XY complete graph of seven spins with a staggered mode

With Pauli matrices X, Y, Z, and no cut-off on the quanta, whose energy is the unit,
H = h + a†a + gV(a + a†), g = 0.2,
h = 0.25(X₁X₂ + Y₁Y₂ + X₁X₃ + Y₁Y₃ + X₁X₄ + Y₁Y₄ + X₁X₅ + Y₁Y₅ + X₁X₆ + Y₁Y₆ + X₁X₇ + Y₁Y₇ + X₂X₃ + Y₂Y₃ + X₂X₄ + Y₂Y₄ + X₂X₅ + Y₂Y₅ + X₂X₆ + Y₂Y₆ + X₂X₇ + Y₂Y₇ + X₃X₄ + Y₃Y₄ + X₃X₅ + Y₃Y₅ + X₃X₆ + Y₃Y₆ + X₃X₇ + Y₃Y₇ + X₄X₅ + Y₄Y₅ + X₄X₆ + Y₄Y₆ + X₄X₇ + Y₄Y₇ + X₅X₆ + Y₅Y₆ + X₅X₇ + Y₅Y₇ + X₆X₇ + Y₆Y₇),
V = Z₁ − Z₂ − Z₃ − Z₄ − Z₅ − Z₆ − Z₇.
Enclose the lowest energy E.

Bounds, which may include a small safety margin, are rounded outwards (lower ones down, upper ones up). Gaps come from the printed numbers.

h has the lowest level −1.500. With |A|² = A†A, dropping |a + gV|² leaves h − 0.04V² ≥ −2.298, where
V² = 7 − 2(Z₁Z₂ + Z₁Z₃ + Z₁Z₄ + Z₁Z₅ + Z₁Z₆ + Z₁Z₇ − Z₂Z₃ − Z₂Z₄ − Z₂Z₅ − Z₂Z₆ − Z₂Z₇ − Z₃Z₄ − Z₃Z₅ − Z₃Z₆ − Z₃Z₇ − Z₄Z₅ − Z₄Z₆ − Z₄Z₇ − Z₅Z₆ − Z₅Z₇ − Z₆Z₇).
The bound ignores the commutators
C = [h, V] = i(X₁Y₂ − Y₁X₂ + X₁Y₃ − Y₁X₃ + X₁Y₄ − Y₁X₄ + X₁Y₅ − Y₁X₅ + X₁Y₆ − Y₁X₆ + X₁Y₇ − Y₁X₇),
D = [V, C] = −4(X₁X₂ + Y₁Y₂ + X₁X₃ + Y₁Y₃ + X₁X₄ + Y₁Y₄ + X₁X₅ + Y₁Y₅ + X₁X₆ + Y₁Y₆ + X₁X₇ + Y₁Y₇),
C†C = 12 − 2(Z₁Z₂ + Z₁Z₃ + Z₁Z₄ + Z₁Z₅ + Z₁Z₆ + Z₁Z₇ − X₂X₃ − Y₂Y₃ − X₂X₄ − Y₂Y₄ − X₂X₅ − Y₂Y₅ − X₂X₆ − Y₂Y₆ − X₂X₇ − Y₂Y₇ − X₃X₄ − Y₃Y₄ − X₃X₅ − Y₃Y₅ − X₃X₆ − Y₃Y₆ − X₃X₇ − Y₃Y₇ − X₄X₅ − Y₄Y₅ − X₄X₆ − Y₄Y₆ − X₄X₇ − Y₄Y₇ − X₅X₆ − Y₅Y₆ − X₅X₇ − Y₅Y₇ − X₆X₇ − Y₆Y₇).

Eigenstates have ⟨[H, Va]⟩ = ⟨(C − V)a − gV²⟩ = 0. Adding cg times this and its adjoint turns the square into |a + g(1 − c)V − gcC|², and leaves h − g²[(1 + c²)V² − c(1 − c)D + c²C†C]. Its lowest level, a lower bound on E for any c, is at least −2.292 at c = 0.02, −2.289 at 0.03, −2.287 at 0.05, −2.291 at 0.1 and −2.312 at 0.15 (near the best of eleven values tried, 60 ms in all). For c = 0.05 the operator is
h − 0.0401V² + 0.0019D − 0.0001C†C.

The adiabatic bound works with the coordinate q = (a + a†)/2 instead. The zero-point energy of an oscillator of frequency κ gives a†a ≥ (1 − κ²)q² − (1 − κ)/2, and what is left can be minimized at each q. The lowest level of h + 0.4qV is concave in q, so it lies above its chords, and its slope is at most 2.8 in size. At q = 0, ±0.2, …, ±1.6 it is at least −1.501, −1.648, −1.819, −2.07, −2.603, −3.138, −3.677, −4.218, −4.761. With κ = 0.15 the worst piece is −0.431 − 2.705q + 0.9775q² − 0.425, at q ≈ 1.384, so E ≥ −2.728. A finer and wider grid gives −2.728 at κ = 0.15, and a coherent state at q = 1.35 gives E ≤ −2.259.

Ritz gives −1.658 with 1 quantum, −1.833 with 2, −2.177 with 4 and −2.26478 with 8. From below, E ≥ x if every 128×128 pivot Fₙ = h + n − x − (n + 1)g²VFₙ₊₁⁻¹V is positive, where a completed square shows Fₙ ≥ n/2 for large n. With that and Ritz at 21 quanta, E is in [−2.2655590, −2.2655589] (0.3 s). Relative to the shift from h's level (≈ 0.766) the gaps are 4.2% (square), 2.8% (commutator) and 60% (adiabatic).

uncertified means | h | V² | D | C†C
lowest level at c = 0 | −0.45 | 46.17 | 10.05 | 24.00
at c = 0.05 | −0.45 | 46.31 | 9.82 | 24.00
Ritz state, with ⟨a†a⟩ ≈ 1.8 | −0.43 | 46.59 | 9.24 | 24.00

As g varies, with the lower bounds on the left:
g | square | commutator (c) | adiabatic (κ) | E | coherent state
0.05 | −1.516 | −1.514 (0.2) | −1.592 (0.9) | [−1.511, −1.510] | −1.507
0.1 | −1.565 | −1.554 (0.2) | −1.705 (0.75) | [−1.544, −1.543] | −1.530
0.15 | −1.648 | −1.624 (0.2) | −1.934 (0.35) | [−1.604, −1.603] | −1.577
0.2 | −2.298 | −2.287 (0.05) | −2.728 (0.15) | [−2.266, −2.265] | −2.259
0.3 | −4.647 | −4.633 (0.05) | −5.091 (0.05) | [−4.609, −4.608] | −4.603
0.4 | −8.006 | −7.993 (0.03) | −8.465 (0.05) | [−7.973, −7.972] | −7.969